From DQ towards DQG, one inequality at a time: MgCl at 3.8 Å, (7e, 7o)

The bond is stretched from 2.23 to 3.8 Å. H is the Coulomb Hamiltonian of 7 electrons in the 7 natural orbitals of a ²A₁ CASSCF/cc-pVDZ solution, with 11 inner orbitals (7 a₁, 2 b₁, 2 b₂) kept full. This finite model is defined by its integrals in double precision, and its lower bounds say nothing about the continuum.

Orbitals (C2v labels; main atomic weights; outer means beyond the valence shells):
1 (b₁), 2 (b₂): Cl 3pπ
3 (a₁): σ; Cl 3p 72%, Cl 3s 16%
4 (a₁): σ on Mg; Mg 3s 81%, Cl 3p 10%
5 (a₁): outer σ
6 (b₁), 7 (b₂): outer Cl dπ

The determinant Φ with occupations |2221000⟩ and unpaired spins up lies at −659.0739 hartree. E is H's lowest doublet eigenvalue, in millihartree (mEh) from there, and −E will be called the correlation energy. Starting from the DQ lower bound, how much does each short violated inequality of type G buy?

Energy bounds are rounded outwards (lower ones down, upper ones up). The gaps and percentages that follow come from the printed numbers.

⟨H⟩ is linear in the one- and two-electron density matrices (the moments), so its minimum under conditions that every state obeys is a lower bound, here certified in interval arithmetic. The minimizing moments are called the optimum. With annihilators a, occupations n = a†a and their total N, ⟨B†B⟩ ≥ 0 for any linear combination B of monomials aa (D), a†a† (Q) or a†a (G). With S_z = S = 1/2, the sum rules are ⟨X(N↑ − 4)⟩ = ⟨X(N↓ − 3)⟩ = ⟨XS₊⟩ = 0 for X = 1 or a†a.

Full CI (208 ²A₁ functions) gives a state Ψ with the leading weights |2221000⟩ 0.979, |1211110⟩ 0.0033, |2111101⟩ 0.0033, |2201200⟩ 0.0033, |1121011⟩ 0.0020, |0221020⟩ 0.0014 and occupations 1.991, 1.991, 1.978, 1.001, 0.017, 0.011, 0.011. Ψ proves E ≤ −43.08 and is numerically exact, so a lower bound's gap to that is its own slack. DQ gives E ≥ −221.4, a gap of 414% of the correlation energy, and DQG gives E ≥ −47.19 (9.5%, in 0.2 s). Each step below finds a few monomials that expose a violation in the last optimum, imposes the condition on all their combinations (a small block of its matrix), and minimizes again. Progress is given as a share of the way from DQ to DQG. Moments are uncertified, and those of the DQ optimum include the occupations 1.894, 1.894, 1.914, 1.071, 0.078, 0.074, 0.074.

Step 1. The optimum violates G on orbitals 5 [outer σ] and 6 [outer Cl dπ]. Take B₁ = a†₆↓a₅↓ and B₂ = a†₅↑a₆↑.
rounded mean of | Ψ | DQ
B₁†B₁ = n₅↓(1−n₆↓) = n₅↓ − n₅↓n₆↓ | 0.007 | 0.003
B₂†B₂ = (1−n₅↑)n₆↑ = n₆↑ − n₅↑n₆↑ | 0.005 | 0.000
B₁†B₂ = a†₅↓a₆↓a†₅↑a₆↑ = a†₅↑a†₅↓a₆↓a₆↑ | 0.002 | 0.028
In the last column B₂ has a mean square of about zero, which by Cauchy–Schwarz leaves no room for such a cross term. For B = B₁ − B₂, ⟨B†B⟩ = 0.003 + 0.000 − 2×0.028 = −0.053, against 0.008 in Ψ. Then E ≥ −219.3, up by 2.1, and 1.2% of the way.

Step 2. The optimum violates G on orbitals 5 [outer σ] and 7 [outer Cl dπ]. Take B₁ = a†₇↓a₅↓ and B₂ = a†₅↑a₇↑.
rounded mean of | Ψ | after step 1
B₁†B₁ = n₅↓(1−n₇↓) = n₅↓ − n₅↓n₇↓ | 0.007 | −0.001
B₂†B₂ = (1−n₅↑)n₇↑ = n₇↑ − n₅↑n₇↑ | 0.005 | −0.006
B₁†B₂ = a†₅↓a₇↓a†₅↑a₇↑ = a†₅↑a†₅↓a₇↓a₇↑ | 0.002 | 0.030
The last column's −0.006 for B₂ is already impossible, and the cross term makes it worse. For B = B₁ − B₂, ⟨B†B⟩ = −0.001 − 0.006 − 2×0.030 = −0.067, against 0.008 in Ψ. Then E ≥ −215.5, up by 3.8, and 3.4% of the way.

Step 3. The optimum violates G on orbitals 1, 2 [Cl 3pπ] and 6, 7 [outer Cl dπ]. Take B₁ = a†₇↑a₂↑, B₂ = a†₁↑a₆↑ and B₃ = a†₂↓a₇↓.
rounded mean of | Ψ | after step 2
B₁†B₁ = n₂↑(1−n₇↑) = n₂↑ − n₂↑n₇↑ | 0.994 | 0.960
B₂†B₂ = (1−n₁↑)n₆↑ = n₆↑ − n₁↑n₆↑ | 0.005 | 0.039
B₃†B₃ = (1−n₂↓)n₇↓ = n₇↓ − n₂↓n₇↓ | 0.004 | 0.033
B₁†B₂ = a†₂↑a₇↑a†₁↑a₆↑ = a†₁↑a†₂↑a₇↑a₆↑ | −0.018 | −0.195
B₁†B₃ = a†₂↑a₇↑a†₂↓a₇↓ = a†₂↑a†₂↓a₇↓a₇↑ | −0.038 | −0.188
B₂†B₃ = a†₆↑a₁↑a†₂↓a₇↓ = −a†₂↓a†₆↑a₇↓a₁↑ | 0.003 | 0.000
For B = B₁ + 2B₂ + 2B₃, the last column gives ⟨B†B⟩ = 0.960 + 4×0.039 + 4×0.033 − 4×0.195 − 4×0.188 + 8×0.000 = −0.284, against 0.830 in Ψ. Then E ≥ −210.9, up by 4.6, and 6.0% of the way.

Step 4. The optimum violates G on orbital 5 [outer σ]. For B = a†₅↑a₅↓, B†B = (1−n₅↑)n₅↓ = n₅↓ − n₅↑n₅↓ has the mean 0.003 in Ψ, but −0.017 in that optimum. Then E ≥ −209.7, up by 1.2, and 6.7% of the way.

Step 5. The optimum violates G on orbitals 1, 2 [Cl 3pπ] and 6, 7 [outer Cl dπ]. Take B₁ = a†₇↑a₂↑, B₂ = a†₆↑a₁↑ and B₃ = a†₁↓a₆↓.
rounded mean of | Ψ | after step 4
B₁†B₁ = n₂↑(1−n₇↑) = n₂↑ − n₂↑n₇↑ | 0.994 | 0.958
B₂†B₂ = n₁↑(1−n₆↑) = n₁↑ − n₁↑n₆↑ | 0.994 | 0.956
B₃†B₃ = (1−n₁↓)n₆↓ = n₆↓ − n₁↓n₆↓ | 0.004 | 0.032
B₁†B₂ = a†₂↑a₇↑a†₆↑a₁↑ = −a†₂↑a†₆↑a₇↑a₁↑ | 0.004 | 0.001
B₁†B₃ = a†₂↑a₇↑a†₁↓a₆↓ = a†₁↓a†₂↑a₇↑a₆↓ | −0.026 | −0.184
B₂†B₃ = a†₁↑a₆↑a†₁↓a₆↓ = a†₁↑a†₁↓a₆↓a₆↑ | −0.038 | −0.184
For B = B₁ + B₂ + 4B₃, the last column gives ⟨B†B⟩ = 0.958 + 0.956 + 16×0.032 + 2×0.001 − 8×0.184 − 8×0.184 = −0.516, against 1.548 in Ψ. Then E ≥ −205.2, up by 4.5, and 9.3% of the way.

Step 6. The optimum violates G on orbitals 1, 2 [Cl 3pπ], 3 [σ], 5 [outer σ] and 6, 7 [outer Cl dπ]. Take B₁ = a†₅↑a₃↑, B₂ = a†₇↓a₂↓ and B₃ = a†₁↑a₆↑.
rounded mean of | Ψ | after step 5
B₁†B₁ = n₃↑(1−n₅↑) = n₃↑ − n₃↑n₅↑ | 0.989 | 0.955
B₂†B₂ = n₂↓(1−n₇↓) = n₂↓ − n₂↓n₇↓ | 0.994 | 0.932
B₃†B₃ = (1−n₁↑)n₆↑ = n₆↑ − n₁↑n₆↑ | 0.005 | 0.036
B₁†B₂ = a†₃↑a₅↑a†₇↓a₂↓ = −a†₃↑a†₇↓a₅↑a₂↓ | −0.004 | −0.001
B₁†B₃ = a†₃↑a₅↑a†₁↑a₆↑ = −a†₁↑a†₃↑a₆↑a₅↑ | 0.029 | 0.190
B₂†B₃ = a†₂↓a₇↓a†₁↑a₆↑ = a†₁↑a†₂↓a₇↓a₆↑ | −0.026 | −0.205
For B = B₁ − B₂ − 4B₃, the last column gives ⟨B†B⟩ = 0.955 + 0.932 + 16×0.036 + 2×0.001 − 8×0.190 − 8×0.205 = −0.695, against 1.631 in Ψ. Then E ≥ −201.4, up by 3.8, and 11% of the way.

Step 7. The optimum violates G on orbitals 1, 2 [Cl 3pπ], 3 [σ], 5 [outer σ] and 6, 7 [outer Cl dπ]. Take B₁ = a†₇↑a₂↑, B₂ = a†₆↓a₁↓ and B₃ = a†₃↑a₅↑.
rounded mean of | Ψ | after step 6
B₁†B₁ = n₂↑(1−n₇↑) = n₂↑ − n₂↑n₇↑ | 0.994 | 0.959
B₂†B₂ = n₁↓(1−n₆↓) = n₁↓ − n₁↓n₆↓ | 0.994 | 0.893
B₃†B₃ = (1−n₃↑)n₅↑ = n₅↑ − n₃↑n₅↑ | 0.008 | 0.033
B₁†B₂ = a†₂↑a₇↑a†₆↓a₁↓ = −a†₂↑a†₆↓a₇↑a₁↓ | 0.003 | 0.001
B₁†B₃ = a†₂↑a₇↑a†₃↑a₅↑ = −a†₂↑a†₃↑a₇↑a₅↑ | 0.029 | 0.183
B₂†B₃ = a†₁↓a₆↓a†₃↑a₅↑ = −a†₁↓a†₃↑a₆↓a₅↑ | 0.029 | 0.186
For B = B₁ + B₂ − 4B₃, the last column gives ⟨B†B⟩ = 0.959 + 0.893 + 16×0.033 + 2×0.001 − 8×0.183 − 8×0.186 = −0.570, against 1.658 in Ψ. Then E ≥ −197.7, up by 3.7, and 14% of the way.

Step 8. The optimum violates G on orbitals 5 [outer σ] and 7 [outer Cl dπ]. For B = a†₅↑a₇↓, B†B = (1−n₅↑)n₇↓ = n₇↓ − n₅↑n₇↓ has the mean 0.005 in Ψ, but −0.016 in that optimum. Then E ≥ −196.9, up by 0.8, and 14% of the way.

Step 9. The optimum violates G on orbitals 1 [Cl 3pπ], 3 [σ], 5 [outer σ] and 6 [outer Cl dπ]. Take B₁ = a†₅↓a₃↓, B₂ = a†₁↑a₆↑ and B₃ = a†₃↑a₅↑.
rounded mean of | Ψ | after step 8
B₁†B₁ = n₃↓(1−n₅↓) = n₃↓ − n₃↓n₅↓ | 0.988 | 0.947
B₂†B₂ = (1−n₁↑)n₆↑ = n₆↑ − n₁↑n₆↑ | 0.005 | 0.041
B₃†B₃ = (1−n₃↑)n₅↑ = n₅↑ − n₃↑n₅↑ | 0.008 | 0.038
B₁†B₂ = a†₃↓a₅↓a†₁↑a₆↑ = −a†₁↑a†₃↓a₆↑a₅↓ | 0.029 | 0.165
B₁†B₃ = a†₃↓a₅↓a†₃↑a₅↑ = a†₃↑a†₃↓a₅↓a₅↑ | −0.057 | −0.149
B₂†B₃ = a†₆↑a₁↑a†₃↑a₅↑ = −a†₃↑a†₆↑a₅↑a₁↑ | −0.005 | 0.020
For B = B₁ − 3B₂ + 3B₃, the last column gives ⟨B†B⟩ = 0.947 + 9×0.041 + 9×0.038 − 6×0.165 − 6×0.149 − 18×0.020 = −0.586, against 0.679 in Ψ. Then E ≥ −195.9, up by 1.0, and 15% of the way.

Step 10. The optimum violates G on orbitals 2 [Cl 3pπ] and 3 [σ]. For B = a†₂↑a₃↓, B†B = (1−n₂↑)n₃↓ = n₃↓ − n₂↑n₃↓ has the mean 0.004 in Ψ, but −0.015 in that optimum. Then E ≥ −195.0, up by 0.9, and 15% of the way.

Some later steps, taken in the same way:
step | type | the block's lowest eigenvalue | E ≥ | of the way | gap over −E
15 | G | −0.016 | −190.5 | 18% | 342%
20 | G | −0.022 | −186.2 | 20% | 332%
30 | G | −0.015 | −179.4 | 24% | 316%
40 | G | −0.011 | −175.9 | 26% | 308%

At step 10, withdrawing the block of step 1, 2, 3, 4, 5, 6, 7, 8, 9 or 10 would cost 3.6, 2.7, 5.6, 1.6, 7.6, 6.6, 5.0, 0.8, 1.4 or 0.9 mEh. After step 40, the whole matrix still has an eigenvalue of −0.42 in G.